Certifying the spin gap of the cation of pyridazine in the Pariser–Parr–Pople model

The neutral parent is C₄H₄N₂, with the SMILES c1ccnnc1. Its six heavy atoms, numbered in that order, have one π orbital each, and the six bonds are 1–2–3–4–5–6 and 1–6. The Hamiltonian is H = −t Σ hᵢⱼ + Σ εᵢnᵢ + U Σ nᵢ↑nᵢ↓ + Σ Vᵢⱼ(nᵢ − 1)(nⱼ − 1), where hᵢⱼ = Σσ (c†ᵢσ cⱼσ + h.c.) hops along a bond. Here t = 2.4 eV and U = 11.26 eV. The site energy εᵢ is −2 eV on nitrogens 4 and 5, and 0 elsewhere. The geometry is idealized as flat, with bonds of 1.4 Å and regular rings. The last sum has each pair of atoms once. At r Å apart, Vᵢⱼ is Ohno's form U/√(1 + (Ur/14.4)²) rounded to 0.01 eV, which at the shortest distances gives 7.59 eV at 1.40 Å, 5.25 eV at 2.425 Å and 4.68 eV at 2.80 Å.

For five π electrons in this finite lattice model, E(S) is the lowest energy with total spin S. Which spin lies lowest, and by how much?

Bounds are rounded outwards (lower ones down, upper ones up). Gaps and percentages come from the rounded numbers.

The Hückel levels are −5.8019, −3.1448, −2.8611, 1.2894, 2.1467 and 4.3717 eV, so five free electrons leave an open shell, with one in the orbital at −2.8611 eV. Atom by atom, the frontier orbital is (0.24, −0.24, −0.53, −0.39, 0.39, 0.53) at −2.8611 eV.

S | multiplets | free electrons | E(S) ≤ (numerical eigenvector)
1/2 | 210 | −20.75 | −17.714
3/2 | 84 | −16.32 | −13.817
5/2 | 6 | −8.37 | −8.371

The trial states suggest Δ = E(3/2) − E(1/2) ≈ 3.897 eV, but a positive lower bound on Δ needs a lower bound on E(3/2) above −17.714 eV. We minimize ⟨H⟩ over moments for which ⟨A†B⟩ is a positive semidefinite matrix, and verify the dual solution in interval arithmetic. The sector enters as ⟨A†Z⟩ = 0 for Z = Σnᵢ − 5 and the total Sᶻ − S and S⁺, which annihilate a multiplet's top state. Operators that lead to an impossible sector are set to annihilate the state. Moments are averaged over the symmetry (1↔2, 3↔6, 4↔5). Rung 0 draws A and B from 1, cᵢσ, nᵢ, nᵢ↑nᵢ↓, cᵢ↑cᵢ↓ and the spins Sᵢ, and each later rung adds a family, all together with adjoints, spin-rotated images and i ↔ j.

rung | added | moments | seconds | E(1/2) ≥ | E(3/2) ≥ | Δ ≥ | Δ ≤
0 | – | 117 and 117 | 0.2 | −21.724 | −16.951 | 0.763 | 7.907
1 | nᵢ↓cᵢ↑ on the 6 atoms | 165 and 165 | 0.2 | −20.324 | −16.165 | 1.549 | 6.507
2 | c†c and cc on all 15 pairs (the D, Q and G conditions) | 615 and 615 | 4.9 | −17.842 | −13.838 | 3.876 | 4.025
3 | Sᶻᵢcⱼ↑ + S⁻ᵢcⱼ↓ on the 6 bonds | 721 and 721 | 6.3 | −17.842 | −13.838 | 3.876 | 4.025
4 | nᵢcⱼ↑ on the 6 bonds | 917 and 917 | 7.9 | −17.836 | −13.838 | 3.876 | 4.019
5 | c†ⱼ↓cᵢ↑cᵢ↓ on the 6 bonds | 1179 and 1179 | 9.7 | −17.818 | −13.837 | 3.877 | 4.001
6 | Sᶻᵢcₖ↑ + S⁻ᵢcₖ↓ on the 6 pairs i, k two bonds apart | 1509 and 1509 | 16 | −17.809 | −13.835 | 3.879 | 3.992

Rung 0 is the first to prove Δ > 0, and the last bracket is 2.9% as wide as the expected gap. For the other spins, a certified diagonalization gives E(5/2) ≥ −8.372 eV. So the ground state is a doublet, and these bounds put every other spin at least 3.879 eV higher. Here the sectors are small enough for verified Cholesky factorizations of H − E. With the numerical eigenvectors they give −17.7141 ≤ E(1/2) ≤ −17.7140 eV and −13.8173 ≤ E(3/2) ≤ −13.8172 eV, so 3.8967 ≤ Δ ≤ 3.8969 eV. The differences of each rung's two lower bounds, 4.159, 4.004, 4.004, 3.998, 3.981 and 3.974 eV from rung 1 on, are only estimates. At rung 6, a rotation-invariant mixture with only ⟨S²⟩ ≥ 15/4 has 687 moments and gives E(3/2) ≥ −14.592 eV, a loss of 0.757 eV. Keeping Sᶻ = 3/2 but dropping the condition on S⁺ gives −13.835 eV, with no loss at these digits.

Some uncertified moments at rung 6, beside the symmetry-averaged trial states', are:

moment | S = 1/2, optimum | S = 1/2, trial | S = 3/2, optimum | S = 3/2, trial
⟨Sᶻ₁⟩ | 0.027 | 0.019 | 0.302 | 0.303
⟨Sᶻ₃⟩ | 0.174 | 0.186 | 0.152 | 0.147
⟨Sᶻ₄⟩ | 0.049 | 0.045 | 0.297 | 0.301
⟨h₁₂⟩ | 1.402 | 1.456 | 0.462 | 0.461
⟨h₁₆⟩ | 0.978 | 0.973 | 0.940 | 0.951
⟨h₃₄⟩ | 0.930 | 0.906 | 0.926 | 0.931
⟨h₄₅⟩ | 1.457 | 1.509 | 0.542 | 0.526
electrons per orbital at −5.8019 | 1.952 | 1.962 | 1.876 | 1.880
electrons per orbital at −3.1448 | 1.880 | 1.940 | 1.076 | 1.077
electrons per orbital at −2.8611 | 1.044 | 0.991 | 1.003 | 1.003
electrons per orbital at 1.2894 | 0.063 | 0.057 | 0.916 | 0.931
electrons per orbital at 2.1467 | 0.039 | 0.032 | 0.053 | 0.040